Two-electron density-matrix bounds for H₂S⁺, (7e, 6o)

The model geometry is C2v, with these bond lengths in Å: each S–H 1.37. Angle: H1–S–H2 93°. H is the Coulomb Hamiltonian of 7 electrons in the 6 natural orbitals of a ²B₁ CASSCF/def2-TZVP solution, with 5 inner orbitals (3 a₁, 1 b₁, 1 b₂) kept full. This finite model is defined by its integrals in double precision, and its lower bounds say nothing about the continuum.

Orbitals (C2v labels; main atomic weights):
1 (a₁): on S; S 3s 87%, H 1s 10%
2 (a₁): σ(S–H); S 3p 70%, H 1s 28%
3 (b₂): σ(S–H); S 3p 55%, H 1s 41%
4 (b₁): S 3pπ
5 (b₂): σ*(S–H); H 1s 52%, S 3p 43%
6 (a₁): σ*(S–H); H 1s 49%, S 3p 25%, non-valence 13%

The determinant Φ with occupations |222100⟩ and unpaired spins up lies at −398.3612 hartree. E is H's lowest doublet eigenvalue, in millihartree (mEh) from there, and −E will be called the correlation energy. How closely does each positivity condition bound E, and what does it forbid?

Energy bounds are rounded outwards (lower ones down, upper ones up). The gaps and percentages that follow come from the printed numbers, and are rounded down where marked ≥.

⟨H⟩ is linear in the one- and two-electron density matrices (the moments), so its minimum under conditions that every state obeys is a lower bound, here certified in interval arithmetic. The minimizing moments are called the optimum. With annihilators a, occupations n = a†a and their total N, ⟨B†B⟩ ≥ 0 for any linear combination B of monomials aa (D), a†a† (Q) or a†a (G). For aaa (T1) or a†aa (T2), the three-electron terms cancel in ⟨B†B + BB†⟩ ≥ 0. With S_z = S = 1/2, the sum rules are ⟨X(N↑ − 4)⟩ = ⟨X(N↓ − 3)⟩ = ⟨XS₊⟩ = 0 for X = 1 or a†a. They fix 6 ↑↑, 12 ↑↓ and 3 ↓↓ electron pairs, and 1, 6 and 3 hole pairs. The 314 distinct moments fill blocks of these sizes.
operators | A₁ | A₂ | B₁ | B₂
D, Q, ΔS_z = 0 | 14 | 4 | 6 | 12
D, Q, ΔS_z = ±1 | 4 | 2 | 3 | 6
G, ΔS_z = 0 | 28 | 8 | 12 | 24
G, ΔS_z = ±1 | 14 | 4 | 6 | 12
T1, ΔS_z = ±1/2 | 27 | 18 | 17 | 28
T1, ΔS_z = ±3/2 | 4 | 6 | 4 | 6
T2, ΔS_z = ±1/2 | 99 | 54 | 57 | 96
T2, ΔS_z = ±3/2 | 27 | 18 | 17 | 28

H couples Φ by V = 122 mEh to a function with occupations |211111⟩ that lies Δ = 1337 above it, so those two alone reach about Δ/2 − √(V² + Δ²/4) = −11. Full CI (49 ²B₁ functions) gives a state Ψ with the leading weights |222100⟩ 0.967, |211111⟩ 0.010, |220120⟩ 0.0061, |122101⟩ 0.0041, |202120⟩ 0.0034, |202102⟩ 0.0025 and occupations 1.992, 1.976, 1.971, 1.000, 0.035, 0.026. Ψ proves E ≤ −40.5730 and is numerically exact, so a lower bound's gap to that is its own slack. Among cheaper upper bounds, CISD (27 functions) gives −39.92 and CISDT (44 functions) gives −40.15, with excitations counted by orbital occupations.

In the ladder, Pauli caps each spin orbital at one electron. An eigenvalue is the least value of a condition's mean square over B with coefficients of norm 1, and the last column has those below −10⁻⁵ of the next two conditions, at each optimum.
conditions | E ≥ | gap | gap over −E | seconds | eigenvalues
D | −2628 | 2587.427 | 6377% | 0.07 | Q −2.3, G −8.0
D+Pauli | −1617 | 1576.427 | 3885% | 0.08 | Q −1.0, G −4.4
DQ | −72.4 | 31.827 | 78% | 0.1 | G −0.10, T1 −0.046
DG | −51.56 | 10.987 | 27% | 0.2 | Q −0.027, T1 −0.026
DQG | −43.74 | 3.167 | 7.8% | 0.2 | T1 −0.0034, T2 −0.0054
DQG+T1 | −41.638 | 1.065 | 2.6% | 0.4 | T2 −0.0019
DQG+T2 | −40.5823 | 0.0093 | 0.023% | 1.5 | –
DQG+T1+T2 | −40.5820 | 0.0090 | 0.022% | 1.6 | –

D alone lets orbital 3 [σ(S–H)] hold 3.10 electrons, and Pauli closes 39% of the D gap.

The D+Pauli optimum violates Q, for example on orbitals 1 [on S] and 5 [σ*(S–H)]. For B = a†₁↑a†₅↑, B†B = (1−n₁↑)(1−n₅↑) = 1 − n₁↑ − n₅↑ + n₁↑n₅↑ has the mean 0.001 in Ψ, but −0.942 in that optimum. In all, Q closes 98% of the D+Pauli gap. Imposing this inequality alone gives E ≥ −1533, or 5.4% of the gain from Q. All of Q on these 2 orbitals gives E ≥ −1449, or 11% of that gain.

The DQ optimum violates G, for example on orbitals 5, 6 [σ*(S–H)]. Take B₁ = a†₆↑a₅↓ and B₂ = a†₅↑a₆↓.
rounded mean of | Ψ | DQ
B₁†B₁ = n₅↓(1−n₆↑) = n₅↓ − n₅↓n₆↑ | 0.011 | −0.001
B₂†B₂ = (1−n₅↑)n₆↓ = n₆↓ − n₅↑n₆↓ | 0.006 | −0.006
B₁†B₂ = a†₅↓a₆↑a†₅↑a₆↓ = −a†₅↑a†₅↓a₆↓a₆↑ | −0.007 | −0.018
The last column's −0.006 for B₂ is already impossible, and the cross term makes it worse. For B = B₁ + B₂, ⟨B†B⟩ = −0.001 − 0.006 − 2×0.018 = −0.043, against 0.003 in Ψ. In all, G closes 90% of the DQ gap. Imposing this 2×2 block alone gives E ≥ −69.3, or 11% of the gain from G. All of G on these 2 orbitals gives E ≥ −64.1, or 29% of that gain.

The DG optimum violates Q, for example on orbitals 3 [σ(S–H)] and 5 [σ*(S–H)]. Take B₁ = a†₅↑a†₅↓ and B₂ = a†₃↑a†₃↓.
rounded mean of | Ψ | DG
B₁†B₁ = (1−n₅↑)(1−n₅↓) = 1 − n₅↑ − n₅↓ + n₅↑n₅↓ | 0.976 | 0.974
B₂†B₂ = (1−n₃↑)(1−n₃↓) = 1 − n₃↑ − n₃↓ + n₃↑n₃↓ | 0.008 | 0.003
B₁†B₂ = a₅↓a₅↑a†₃↑a†₃↓ = a†₃↑a†₃↓a₅↓a₅↑ | −0.078 | −0.091
In the last column the cross term's size exceeds the Cauchy–Schwarz limit √(0.974×0.003) = 0.054. For B = B₁ + 8B₂, ⟨B†B⟩ = 0.974 + 64×0.003 − 16×0.091 = −0.290, against 0.240 in Ψ. In all, Q closes 71% of the DG gap. Imposing this 2×2 block alone gives E ≥ −51.43, or 1.7% of the gain from Q. All of Q on these 2 orbitals gives E ≥ −51.41, or 1.9% of that gain.

The DQG optimum violates T1, for example on orbitals 2 [σ(S–H)] and 4 [S 3pπ]. For B = a₄↓a₄↑a₂↓ (braces are anticommutators), {B†, B} = n₂↓n₄↑n₄↓ + (1−n₂↓)(1−n₄↑)(1−n₄↓) = 1 − n₂↓ − n₄↑ − n₄↓ + n₂↓n₄↑ + n₂↓n₄↓ + n₄↑n₄↓ has the rounded mean 0.0000 in Ψ, but −0.0012 in that optimum. In all, T1 closes 66% of the DQG gap. Imposing this inequality alone gains next to nothing. All of T1 on these 2 orbitals gains next to nothing.

The DQG optimum violates T2, for example on orbitals 3 [σ(S–H)] and 4 [S 3pπ]. For B = a†₃↑a₄↓a₄↑, {B†, B} = (1−n₃↑)n₄↑n₄↓ + n₃↑(1−n₄↑)(1−n₄↓) = n₃↑ − n₃↑n₄↑ − n₃↑n₄↓ + n₄↑n₄↓ has the rounded mean 0.0000 in Ψ, but −0.0006 in that optimum. In all, T2 closes 99.7% of the DQG gap. Imposing this inequality alone gains next to nothing. All of T2 on these 2 orbitals gains next to nothing.

The DQG+T1 optimum violates T2, for example on orbitals 1 [on S], 2 [σ(S–H)], 4 [S 3pπ] and 5 [σ*(S–H)]. Take B₁ = a†₅↓a₄↑a₁↑, B₂ = a†₅↓a₄↑a₂↑ and B₃ = a†₁↓a₅↑a₄↑.
rounded mean of | Ψ | DQG+T1
{B₁†, B₁} = n₁↑n₄↑(1−n₅↓) + (1−n₁↑)(1−n₄↑)n₅↓ = n₅↓ + n₁↑n₄↑ − n₁↑n₅↓ − n₄↑n₅↓ | 0.9776 | 0.9778
{B₂†, B₂} = n₂↑n₄↑(1−n₅↓) + (1−n₂↑)(1−n₄↑)n₅↓ | 0.9736 | 0.9746
{B₃†, B₃} = (1−n₁↓)n₄↑n₅↑ + n₁↓(1−n₄↑)(1−n₅↑) | 0.0015 | 0.0012
{B₁†, B₂} = [n₄↑(1−n₅↓) − (1−n₄↑)n₅↓]a†₁↑a₂↑ = (n₄↑ − n₅↓)a†₁↑a₂↑ | −0.0012 | −0.0013
{B₁†, B₃} = [n₄↑ + (1−n₄↑)]a†₁↑a†₁↓a₅↓a₅↑ = a†₁↑a†₁↓a₅↓a₅↑ | −0.0289 | −0.0334
{B₂†, B₃} = −[n₄↑ + (1−n₄↑)]a†₁↓a†₂↑a₅↓a₅↑ = −a†₁↓a†₂↑a₅↓a₅↑ | 0.0201 | 0.0207
For B = B₁ − B₂ + 30B₃, the last column gives ⟨B†B + BB†⟩ = 0.9778 + 0.9746 + 900×0.0012 + 2×0.0013 − 60×0.0334 − 60×0.0207 = −0.2110, against 0.3636 in Ψ. In all, T2 closes 99.2% of the DQG+T1 gap. Imposing this 3×3 block alone gives E ≥ −41.626, or 1.1% of the gain from T2. All of T2 on these 4 orbitals gives E ≥ −41.624, or 1.3% of that gain.

The optima's moments, here and above, are uncertified. In this selection, n with no arrow counts both spins, and S is an orbital's spin.
rounded mean of | Ψ | DQG+T1+T2 | DQG+T1 | DQG | DQ
n₁ | 1.992 | 1.992 | 1.992 | 1.989 | 1.970
n₂ | 1.976 | 1.976 | 1.974 | 1.973 | 1.951
n₃ | 1.971 | 1.971 | 1.970 | 1.969 | 1.950
n₄ | 1.000 | 1.000 | 1.001 | 1.003 | 1.028
n₅ | 0.035 | 0.035 | 0.036 | 0.038 | 0.050
n₆ | 0.026 | 0.026 | 0.027 | 0.028 | 0.051
a†₅↑a†₅↓a₃↓a₃↑ | −0.078 | −0.078 | −0.078 | −0.084 | −0.120
a†₅↑a†₅↓a₂↓a₂↑ | −0.058 | −0.058 | −0.057 | −0.050 | −0.077
a†₆↑a†₆↓a₂↓a₂↑ | −0.050 | −0.051 | −0.052 | −0.054 | −0.107
S₂·S₃ | −0.008 | −0.008 | −0.007 | −0.007 | −0.019

So −40.5820 ≤ E ≤ −40.5730. CISD provably holds at least 39.92/43.74 ≥ 91.2% of the correlation energy by DQG, and 39.92/40.5820 ≥ 98.3% by DQG+T1+T2.